What does it cost to align the spins of Gd²⁸⁺?

Gd²⁸⁺ (krypton-like gadolinium) has 36 electrons and a fixed nucleus, with H = Σᵢ(−½∇ᵢ² − 64/rᵢ) + W (continuum, nonrelativistic, atomic units), where W sums 1/rᵢⱼ over 630 pairs. Bound the lowest energy E(S) at total spin S = 0, 3, 5, 8, 11, 13, 14, 17 and 18, and compare it with the ground state's, E₀.

Bounds, including those on the percentage cost of full polarization, are rounded outwards (lower ones down, upper ones up). Gaps and percentages come from the printed numbers.

The Hartree–Fock determinant [Ar] 3d¹⁰ 4s² 4p⁶ ¹S gives E₀ ≤ −10437. A multiplet of spin S or more has a component with 18 + S electrons up and 18 − S down, which fill levels separately. Without W, shell n holds n² of each at −2048/n²:

S | up, by shell | down, by shell | Σ 1/(2n²) | E(S) ≥
0 | 1 + 4 + 9 + 4 | 1 + 4 + 9 + 4 | 13/4 | −13312
3 | 1 + 4 + 9 + 7 | 1 + 4 + 9 + 1 | 13/4 | −13312
5 | 1 + 4 + 9 + 9 | 1 + 4 + 8 | 929/288 | −13213
8 | 1 + 4 + 9 + 12 | 1 + 4 + 5 | 227/72 | −12914
11 | 1 + 4 + 9 + 15 | 1 + 4 + 2 | 887/288 | −12616
13 | 1 + 4 + 9 + 16 + 1 | 1 + 4 | 151/50 | −12370
14 | 1 + 4 + 9 + 16 + 2 | 1 + 3 | 583/200 | −11940
17 | 1 + 4 + 9 + 16 + 5 | 1 | 13/5 | −10650
18 | 1 + 4 + 9 + 16 + 6 | 0 | 53/25 | −8684

This already excludes S = 18 for the ground state. Smearing the 36 electrons to Gaussians of width s lowers their repulsion, and their difference from a screening charge (charges q shaped like exp(−r²/a²)) has a positive Coulomb energy. Dropping that square gives Onsager's inequality W ≥ Σᵢu(rᵢ) − D, with u(r) = maxₛ[Σq erf(r/√(a² + s²))/r − 1/(√(2π)s)] and D = ΣΣqq′/√(π(a² + a′²)). That leaves independent electrons, whose lowest levels we add up. In −½∇² − 64/r + u with no condition on the spin, (q, a) = (1.7, 0.023), (5.9, 0.065), (17.2, 0.18), (11.1, 0.44) gives D ≤ 2643.11 and, per electron, the lower bounds 1s² −1787.18, 2s² −319.58, 2p⁶ −307.21, 3s² −99.14, 3p⁶ −93.51, 3d¹⁰ −82.92, 4s² −43.95, 4p⁶ −41.56, so E₀ ≥ −7982.58 − 2643.11 ≥ −10626.

Refitting the screening for each S, and taking a determinant of that spin, brackets each excitation energy:

S | determinant | E(S) ≤ | E(S) ≥ | E(S) − E₀
0 | [Ar] 3d¹⁰ 4s² 4p⁶ | −10437 | −10626 | 0 to 189
3 | [Ar] 3d¹⁰ 4s² 4p³ 4d³ | −10425 | −10613 | 0 to 201
5 | [Ar] 3d⁹ 4s 4p³ 4d⁵ | −10376 | −10561 | 0 to 250
8 | [Ar] 3d⁶ 4s 4p³ 4d⁵ 4f³ | −10226 | −10401 | 36 to 400
11 | [Ne] 3s² 3p⁴ 3d⁵ 4s 4p³ 4d⁵ 4f⁶ | −10050 | −10214 | 223 to 576
13 | [Ne] 3s 3p³ 3d⁵ 4s 4p³ 4d⁵ 4f⁷ 5s | −9910 | −10064 | 373 to 716
14 | 1s² 2s² 2p⁵ 3s 3p³ 3d⁵ 4s 4p³ 4d⁵ 4f⁷ 5s 5p | −9615 | −9760 | 677 to 1011
17 | 1s² 2s 2p³ 3s 3p³ 3d⁵ 4s 4p³ 4d⁵ 4f⁷ 5s 5p³ 5d | −8682 | −8795 | 1642 to 1944
18 | 1s 2s 2p³ 3s 3p³ 3d⁵ 4s 4p³ 4d⁵ 4f⁷ 5s 5p³ 5d² | −6866 | −6955 | 3482 to 3760

Here are the certificates for four of these rows. For S = 5, (q, a) = (1.7, 0.023), (6.2, 0.067), (15.9, 0.18), (12.1, 0.43) and D ≤ 2604.41 (the unrounded sum of self-energies near 50.1, 229, 560, 136 and cross terms near 168, 168, 53.9, 579, 195, 466). For S = 8, (q, a) = (1.7, 0.023), (6.3, 0.067), (13.3, 0.18), (14.6, 0.43) and D ≤ 2453.30 (the unrounded sum of self-energies near 50.1, 236, 392, 198 and cross terms near 171, 141, 65.0, 492, 238, 470). For S = 14, (q, a) = (1.8, 0.024), (6.2, 0.073), (10.1, 0.19), (17.6, 0.45) and D ≤ 2130.93 (the unrounded sum of self-energies near 53.9, 210, 214, 275 and cross terms near 164, 107, 79.3, 347, 270, 411). For S = 18, (q, a) = (1.9, 0.038), (6.2, 0.11), (16, 0.29), (11.8, 0.62) and D ≤ 1694.55 (the unrounded sum of self-energies near 37.9, 139, 352, 89.6 and cross terms near 114, 117, 40.7, 361, 131, 311). Lower bounds on the filled levels:

subshell | S = 5 | S = 8 | S = 14 | S = 18
1s | 1↑ 1↓ −1789.68 | 1↑ 1↓ −1797.67 | 1↑ 1↓ −1821.13 | 1↑ −1876.93
2s | 1↑ 1↓ −321.26 | 1↑ 1↓ −328.23 | 1↑ 1↓ −344.16 | 1↑ −371.08
2p | 3↑ 3↓ −309.00 | 3↑ 3↓ −316.26 | 3↑ 2↓ −333.58 | 3↑ −364.69
3s | 1↑ 1↓ −100.01 | 1↑ 1↓ −103.64 | 1↑ −111.52 | 1↑ −122.14
3p | 3↑ 3↓ −94.45 | 3↑ 3↓ −98.32 | 3↑ −106.75 | 3↑ −118.50
3d | 5↑ 4↓ −83.99 | 5↑ 1↓ −88.52 | 5↑ −98.14 | 5↑ −111.30
4s | 1↑ −44.17 | 1↑ −45.32 | 1↑ −48.22 | 1↑ −52.26
4p | 3↑ −41.80 | 3↑ −42.99 | 3↑ −46.01 | 3↑ −50.33
4d | 5↑ −37.52 | 5↑ −38.81 | 5↑ −42.04 | 5↑ −46.58
4f | empty | 3↑ −33.68 | 7↑ −37.02 | 7↑ −41.32
5s | empty | empty | 1↑ −26.40 | 1↑ −27.91
5p | empty | empty | 1↑ −25.34 | 3↑ −26.93
5d | empty | empty | empty | 2↑ −25.07

So E(5) ≥ −7955.68 − 2604.41 ≥ −10561, E(8) ≥ −7947.06 − 2453.30 ≥ −10401, E(14) ≥ −7628.28 − 2130.93 ≥ −9760 and E(18) ≥ −5260.45 − 1694.55 ≥ −6955. As −10401 > −10437, every ground state of Gd²⁸⁺ has S ≤ 7. S = 5 is not excluded: its determinant is 61 above the best one, but its gap is 185. Between neighbouring rows the bounds prove E(8) < E(11), E(13) < E(14), E(14) < E(17) and E(17) < E(18).

Each gap, split by evaluating the steps in the determinant, against its exchange energy X (uncertified):

S | gap | smearing loss | dropped square | the rest | X | gap/X
0 | 189 | 83 | 104 | 2 | 201 | 0.94
3 | 188 | 82 | 103 | 3 | 202 | 0.93
5 | 185 | 81 | 102 | 2 | 201 | 0.92
8 | 175 | 76 | 96 | 3 | 197 | 0.89
11 | 164 | 70 | 91 | 3 | 195 | 0.84
13 | 154 | 66 | 86 | 2 | 195 | 0.79
14 | 145 | 62 | 81 | 2 | 188 | 0.77
17 | 113 | 47 | 65 | 1 | 176 | 0.64
18 | 89 | 33 | 55 | 1 | 160 | 0.56

From S = 0 to 18 the antiparallel pairs, which no Fermi hole keeps apart, go from 324 to 0, and the smearing loss from 41% to 21% of X. Full polarization costs between 33.3% and 35.4% of the total binding energy.